N-representability conditions beyond T1 and T2: 8 electrons in 6 orbitals of BS⁻ at 3.25 Å

BS⁻, with its nuclei 3.25 Å apart along z. We keep 8 electrons in 6 atom-centred combinations of RHF/cc-pVDZ orbitals, and freeze the other 14. They are 1 = s(B), 2 = px(S), 3 = py(S), 4 = p(B→S), 5 = p(S→B), 6 = px(B).

H = Σ h_pq E_pq + ½ Σ (pq|rs)(E_pq E_rs − δ_qr E_ps), where E_pq = a_p†a_q + b_p†b_q, and a and b annihilate up and down electrons. Our bounds are for this finite model, defined by these rounded integrals, with h_pq = h_qp, (pq|rs) = (qp|rs) = (rs|pq) and all others zero. All energies are in millihartree.
h11 = −1940, h22 = −2138, h33 = −2136, h44 = −1840, h55 = −2214, h66 = −1760, h14 = −169, h15 = −8, h26 = 2, h45 = −8
(11|11) = 470, (11|22) = 146, (11|33) = 147, (11|44) = 418, (11|55) = 165, (11|66) = 450, (22|22) = 452, (22|33) = 400, (22|44) = 178, (22|55) = 405, (22|66) = 155, (33|33) = 448, (33|44) = 179, (33|55) = 404, (33|66) = 155, (44|44) = 459, (44|55) = 207, (44|66) = 415, (55|55) = 465, (55|66) = 175, (66|66) = 480
(14|14) = 76, (15|15) = 1, (16|16) = 92, (23|23) = 25, (24|24) = 1, (25|25) = 26, (34|34) = 1, (35|35) = 26, (45|45) = 5, (46|46) = 27
(11|14) = −24, (11|15) = 6, (11|26) = −5, (11|45) = −13, (22|14) = 24, (22|15) = −5, (22|26) = −2, (22|45) = −7, (33|14) = 24, (33|15) = −5, (33|26) = −1, (33|45) = −6, (44|14) = 39, (44|15) = 2, (44|26) = −3, (44|45) = −7, (55|14) = 31, (55|15) = −5, (55|26) = −1, (55|45) = −5, (66|14) = 12, (66|15) = 3, (66|26) = −5, (66|45) = −11
(12|16) = −2, (12|25) = −1, (14|15) = −5, (14|26) = 1, (14|45) = 4, (15|45) = 1, (16|24) = 2, (16|25) = 3, (16|46) = 15, (24|25) = −1, (24|46) = 1, (25|46) = 2, (25|56) = 1, (26|45) = 1, (46|56) = −1

We want a narrow window on the energy E of the lowest singlet. What should we reach for if even the three-index conditions T1 and T2 aren't enough? The variational 2-RDM (two-electron reduced density matrix) lower bound, or bootstrap, is a semidefinite program. Its unknowns are the one- and two-body moments (expectation values), and it minimizes ⟨H⟩ under conditions that the true state meets. The moments that it finds, the minimizer, need not be those of any state. They can be taken real, and averaged over spin rotations and the changes of orbitals' signs that leave H unchanged. We start with the sum rules ⟨N⟩ = 8, ⟨E_pq N⟩ = 8⟨E_pq⟩ and ⟨S²⟩ = 0, and with ⟨O†O⟩ ≥ 0 for every O that removes two electrons (the P condition), adds two (Q) or moves one (G). Once we have added the three-index conditions, we set a target for the gap. At each step we try several further conditions, and keep the cheapest that meets the target, or else the cheapest that gains at least three quarters as much as the best.

For orbital 1, say, n1 = E11, m1 = 2 − n1, q1 = n1 − 1, S1 is its spin, and z1 and s1 project on zero and single occupation. A configuration lists the number of electrons in each orbital. The upper bound comes from a trial state, here the lowest singlet eigenvector, at −8891.489. Its main configurations, with their weights rounded down, are 222110 40.8%, 212021 36.2%, 212111 11.3%, 222200 4.3%, 222020 3.0%, 022112 1.2%. Numbers are computed in floating point unless they are called proved. Proved bounds are rounded outwards. Unproved energies and gains can be off by 1 in their last digit, as we round them so that they add up. Working uses the printed numbers, an expectation value given without working uses the unrounded moments, and a 0 may be a small number rounded.

P, Q and G give −8901.780, which leaves a gap of 10.291. We show a few of the moments, rounded, in units of 10⁻⁴. We mostly pick ones that differ a lot from the trial state's, or that a test below depends on.
moment | meaning | trial state | minimizer
q6 | excess electrons in px(B) | −4681 | −3433
s2 | px(S) singly occupied | 4982 | 6186
s6 | px(B) singly occupied | 4982 | 6153
q4q6 | excess electrons in p(B→S) times excess electrons in px(B) | −178 | −373
q5q6 | excess electrons in p(S→B) times excess electrons in px(B) | 133 | 566
E41 | an electron from s(B) to p(B→S) | 1202 | 1279
E41² | a pair from s(B) to p(B→S) | −1081 | −1348
Against the trial state, the minimizer changes the terms of H that move no electrons by −10.72. Among the others, it saves most on moving an electron from s(B) to p(B→S) (−2.67), then a pair from s(B) to p(B→S) (−2.03).

Erdahl's T1 condition is ⟨O†O + OO†⟩ ≥ 0 for any sum O of products of three annihilators. The three-body terms cancel. T2 is like T1, but for products of a creator followed by two annihilators. The negative eigenvalues of the whole T1 matrix, over spin orbitals, add up to −1623 in those units, with most weight on products of the orbitals 146 (10%), 246 (8%), 445 (7%) and 266 (7%). Those of T2 add up to −14032, led by 6†45 (3%), 6†24 (3%), 2†26 (3%) and 4†45 (3%).

To find the numbered tests, we scan thousands of simple inequalities at the minimizer, and pick a few that it breaks, favouring short ones with a large estimated gain.

(1) An odd number of electrons in s(B), p(B→S) and p(S→B) leaves a net spin. With Y = m1 − q4 + q5 − 2 q6 − 1 and T = S1 + S4 + S5, Y + 2Tz is odd, so its square is at least 1, and averaging over rotations gives 3Y² + 4T² ≥ 3.
⟨Y²⟩ = ⟨7 − m1 + 2 q4 − 2 q5 + 4 q6 + 2 z1 − s4 − s5 − 4 s6 − 2 m1q4 + 2 m1q5 − 4 m1q6 − 2 q4q5 + 4 q4q6 − 4 q5q6⟩ = 70000 − 737 + 2(−3556) − 2(3947) + 4(−3433) + 2(267) − 5645 − 5509 − 4(6153) − 2(260) + 2(365) − 4(416) − 2(−4229) + 4(−373) − 4(566) = 8541
⟨T²⟩ = ⟨¾ s1 + ¾ s4 + ¾ s5 + 2 S1·S4 + 2 S1·S5 + 2 S4·S5⟩ = ¾(203) + ¾(5645) + ¾(5509) + 2(−53) + 2(−48) + 2(−3995) ≈ 326
⟨3Y² + 4T² − 3⟩ = 3(8541) + 4(326) − 30000 = −3073, which is impossible. The trial state gives 8212.

(2) X = m1 − q4 − q6, or 4 less the electrons in s(B), p(B→S) and px(B), takes integer values, so X² ≥ X.
⟨X⟩ = ⟨m1 − q4 − q6⟩ = 737 − (−3556) − (−3433) = 7726
⟨X²⟩ = ⟨2 + m1 + 2 z1 − s4 − s6 − 2 m1q4 − 2 m1q6 + 2 q4q6⟩ = 20000 + 737 + 2(267) − 5645 − 6153 − 2(260) − 2(416) + 2(−373) = 7375
⟨½X(X − 1)⟩ = ½(7375) − ½(7726) = −175.5, which is impossible. The trial state gives 329.

T2′ extends T2 by letting each of its two squares add its own single annihilators, on any of the same orbitals, to O.
Adding all of T1, which costs 2695, leaves 8.739. Adding all of T2′ as well, which costs 30201, leaves 3.491.

Step 1. Together they give −8894.980, which leaves a gap of 3.491. We set a target of 0.15.
moment | meaning | trial state | minimizer
s5 | p(S→B) singly occupied | 5392 | 6084
q2q5 | excess electrons in px(S) times excess electrons in p(S→B) | −151 | −483
S5·S6 | spin correlation of p(S→B) and px(B) | −165 | −372
E51 | an electron from s(B) to p(S→B) | −394 | −314
E64² | a pair from p(B→S) to px(B) | −36 | −67
Against the trial state, the minimizer changes the terms of H that move no electrons by −8.85. Among the others, it saves most on moving an electron from s(B) to p(S→B) (−0.44).

(3) X = q2 + q5 − m3, the electrons in px(S), py(S) and p(S→B) less 4, takes integer values, so X² ≥ X.
⟨X⟩ = ⟨q2 + q5 − m3⟩ = 4935 + 3064 − 18 = 7981
⟨X²⟩ = ⟨2 + m3 − s2 + 2 z3 − s5 − 2 q2m3 + 2 q2q5 − 2 m3q5⟩ = 20000 + 18 − 5012 + 2(3) − 6084 − 2(17) + 2(−483) − 2(15) = 7898
⟨½X(X − 1)⟩ = ½(7898) − ½(7981) = −41.5, which is impossible. The trial state gives 329.

We can ask that a few orbitals have a positive reduced density matrix, with only the electron numbers and spins that the other orbitals can complete. Its higher moments are new unknowns, shared with any other condition on those orbitals.
A condition's cost is its number of Lagrange multipliers: one for an equation or inequality, and r(r + 1)/2 for each spin block with r rows, which makes 2034 for P, Q and G. Its least eigenvalue is that of its matrix at the current minimizer, in the moments' units, with a row for each distinct product of operators. Its gain is the rise in the bound when we add it and solve again. A density matrix has a row for each allowed state. Higher moments are chosen to make the least eigenvalue as large as possible, even where kept conditions share them.
To search for good orbitals for a type and size of condition, we find its least eigenvalue on up to 20 sets, and try those where it is lowest. Other candidates may just take the orbitals of a numbered test.
condition | cost | least eigenvalue | gain
(3) for every choice of orbitals | 20 | – | 0.021
density matrix of {2,4,5} | 91 | −24 | 0.606
density matrix of {1,2,4,5} | 507 | −12 | 0.691
density matrix of {2,3,4,5} | 507 | −12 | 3.159
density matrix of {2,4,5,6} | 507 | −12 | 1.482
density matrices of all triples | 1820 | −24 | 2.692
We keep the density matrix of {2,3,4,5}, and the gap falls to 0.332.

Step 2.
moment | meaning | trial state | minimizer
q5 | excess electrons in p(S→B) | 3689 | 3624
S2·S6 | spin correlation of px(S) and px(B) | −3708 | −3659
S5·S6 | spin correlation of p(S→B) and px(B) | −165 | −191
E51 | an electron from s(B) to p(S→B) | −394 | −350
E62 | an electron from px(S) to px(B) | 5043 | 5094

The Brillouin conditions are ⟨[H, E_pq]⟩ = 0, which holds in any eigenstate.
condition | cost | least eigenvalue | gain
Brillouin conditions | 15 | – | 0.019
density matrix of {1,4,5} | 91 | −0.20 | 0.024
density matrix of {1,2,5,6} | 507 | −0.50 | 0.113
density matrix of {1,4,5,6} | 507 | −0.50 | 0.226
density matrix of {2,4,5,6} | 507 | −0.59 | 0.087
density matrices of all triples | 1820 | −0.26 | 0.072
We keep the density matrix of {1,4,5,6}, and the gap falls to 0.106.

These two additions cost 1014, and meet the target. Leaving out each addition in turn would lose 0.001 and 0.226. So the density matrix of {2,3,4,5}, the costliest that the target can spare, could now be dropped, which would save 507 and leave a gap of 0.107. With our additions but without T2′, the gap would be 1.049.

For the conditions that we kept, the Lagrange multipliers write H as a constant plus terms with nonnegative expectation values (a sum-of-squares certificate, too long to print). Rounding them and the trial state, checking in exact arithmetic and rounding the result outwards proves −8891.596 ≤ E ≤ −8891.489.
Evaluating the certificate in the trial state shows where the remaining gap is, rounded so as to add up: 0.008 in Q, 0.001 in G, 0.061 in all of T2′ and 0.036 in the density matrix of {1,4,5,6}. The other conditions have under 0.001 each.